A particle in a polyiamond of 30 triangles

·· ·· ▲A ·· ·· ·· ·· ·· ·· ··
·· ·· ▼B ▲C ▼D ▲E ·· ▲F ·· ··
▲G ·· ▲H ▼I ▲J ▼K ▲L ▼M ▲N ▼O
▼P ▲Q ▼R ▲S ▼T ▲U ▼V ▲W ▼X ▲Y
·· ▼Z ▲a ▼b ·· ▼c ·· ▼d ·· ··

These equilateral triangles of side 1 are joined along their common edges. Bound the lowest eigenvalue λ₁ of the continuum −∇² with hard walls. How fast do the bounds converge?

Bounds are rounded outwards (lower ones down, upper ones up), and the tabulated levels μ are rounded down. Gaps and errors come from the printed numbers.

The area is 15√3/2, so Faber–Krahn gives λ₁ ≥ 1.398. Along the three lattice directions, chord lengths ℓ are at most (5, 4, 4) in T; (4, 4, 4) in I, J and K; (5, 4, 3) in Q, U, V and W. Each chord costs at least π²/ℓ², |∇ψ|² is 2/3 of the three squared derivatives' sum, and no triangle, listed or not, has a smaller Σ1/ℓ² than the first, so λ₁ ≥ (2π²/3)(1/25 + 1/16 + 1/16) ≥ 1.085.

Crouzeix–Raviart functions are linear on each triangle and match only at edge midpoints. Their lowest level μ obeys μu = 16u − 4s, where s sums u over the other edges of an edge's two triangles. By Collatz–Wielandt, the largest s/u for any positive u on the 34 inner edges bounds μ from below:

edge | u | s | s/u ≤
AB | 7 | 24 | 3.429
BC | 24 | 7 + 27 + 49 = 83 | 3.459
CD | 27 | 24 + 49 + 23 = 96 | 3.556
CI | 49 | 24 + 27 + 46 + 76 = 173 | 3.531
DE | 23 | 27 + 54 = 81 | 3.522
EK | 54 | 23 + 85 + 83 = 191 | 3.538
FM | 34 | 71 + 49 = 120 | 3.530
GP | 5 | 17 | 3.400
HI | 46 | 49 + 38 + 76 = 163 | 3.544
HR | 38 | 46 + 36 + 53 = 135 | 3.553
IJ | 76 | 49 + 46 + 85 + 89 = 269 | 3.540
JK | 85 | 54 + 76 + 89 + 83 = 302 | 3.553
JT | 89 | 76 + 85 + 74 + 81 = 316 | 3.551
KL | 83 | 54 + 85 + 71 + 85 = 295 | 3.555
LM | 71 | 34 + 83 + 85 + 49 = 251 | 3.536
LV | 85 | 83 + 71 + 79 + 69 = 302 | 3.553
MN | 49 | 34 + 71 + 26 + 42 = 173 | 3.531
NO | 26 | 49 + 42 = 91 | 3.500
NX | 42 | 49 + 26 + 48 + 26 = 149 | 3.548
PQ | 17 | 5 + 36 + 18 = 59 | 3.471
QR | 36 | 38 + 17 + 18 + 53 = 126 | 3.500
QZ | 18 | 17 + 36 + 9 = 62 | 3.445
RS | 53 | 38 + 36 + 74 + 40 = 188 | 3.548
ST | 74 | 89 + 53 + 40 + 81 = 263 | 3.555
Sb | 40 | 53 + 74 + 14 = 141 | 3.525
TU | 81 | 89 + 74 + 79 + 45 = 287 | 3.544
UV | 79 | 85 + 81 + 45 + 69 = 280 | 3.545
Uc | 45 | 81 + 79 = 160 | 3.556
VW | 69 | 85 + 79 + 48 + 33 = 245 | 3.551
WX | 48 | 42 + 69 + 33 + 26 = 170 | 3.542
Wd | 33 | 69 + 48 = 117 | 3.546
XY | 26 | 42 + 48 = 90 | 3.462
Za | 9 | 18 + 14 = 32 | 3.556
ab | 14 | 40 + 9 = 49 | 3.500

So μ ≥ 16 − 4×32/9 = 16/9, from CD, Uc and Za. Liu's bound 1/λ₁ ≤ 1/μ + (0.1893h)² allows for what such functions miss on triangles of side h. With h = 1 it gives λ₁ ≥ 1.671. From above, take a continuous piecewise linear ψ with these values on the lattice with h = 1/2, where dots lie on the wall:

             ·
           ·   ·
         ·   1   ·   ·   ·       ·
           ·   4   7   6   ·   ·   ·
     ·       ·  11  14  11   ·   3   ·   ·   ·
   ·   ·   ·  11  18  19  14  10   6   2   ·
 ·   0   ·   9  17  20  19  15  10   5   ·
   ·   2   7  12  14  14  12   9   6   2   ·
     ·   4   7   7   ·   5   ·   3   ·   ·   ·
       ·   3   3   ·   ·   ·   ·   ·
         ·   ·   ·       ·       ·

With Σψ² = 4192 and Σψψ′ = 10557 over neighbouring pairs, λ₁ ≤ 32(12576 − 10557)/(12576 + 10557) ≤ 2.793. On finer meshes, the same two methods give:

h | edges | μ | lower | upper | gap/upper | time
1/2 | 158 | 2.1817 | 2.1398 | 2.7840 | 23% | 20 ms
1/4 | 676 | 2.3300 | 2.3179 | 2.5603 | 9.5% | 30 ms
1/8 | 2792 | 2.39132 | 2.38812 | 2.48366 | 3.8% | 70 ms
1/16 | 11344 | 2.41674 | 2.41592 | 2.45482 | 1.6% | 0.8 s (also bounding λ₂ to λ₅)

Given λ₂ ≥ 4.15 from the last mesh, Lehmann–Goerisch with 3569 quartic functions narrows this to 2.43510 ≤ λ₁ ≤ 2.43533.

Against λ₁ ≈ 2.43522, halving h divides the lower bound's error by 2.52, 2.49 and 2.44 in turn, and the upper bound's by 2.79, 2.58 and 2.47. The widest corners are 300°, where ψ grows as r^(3/5), so the factor should tend to 2^(6/5) = 2.30 rather than 4.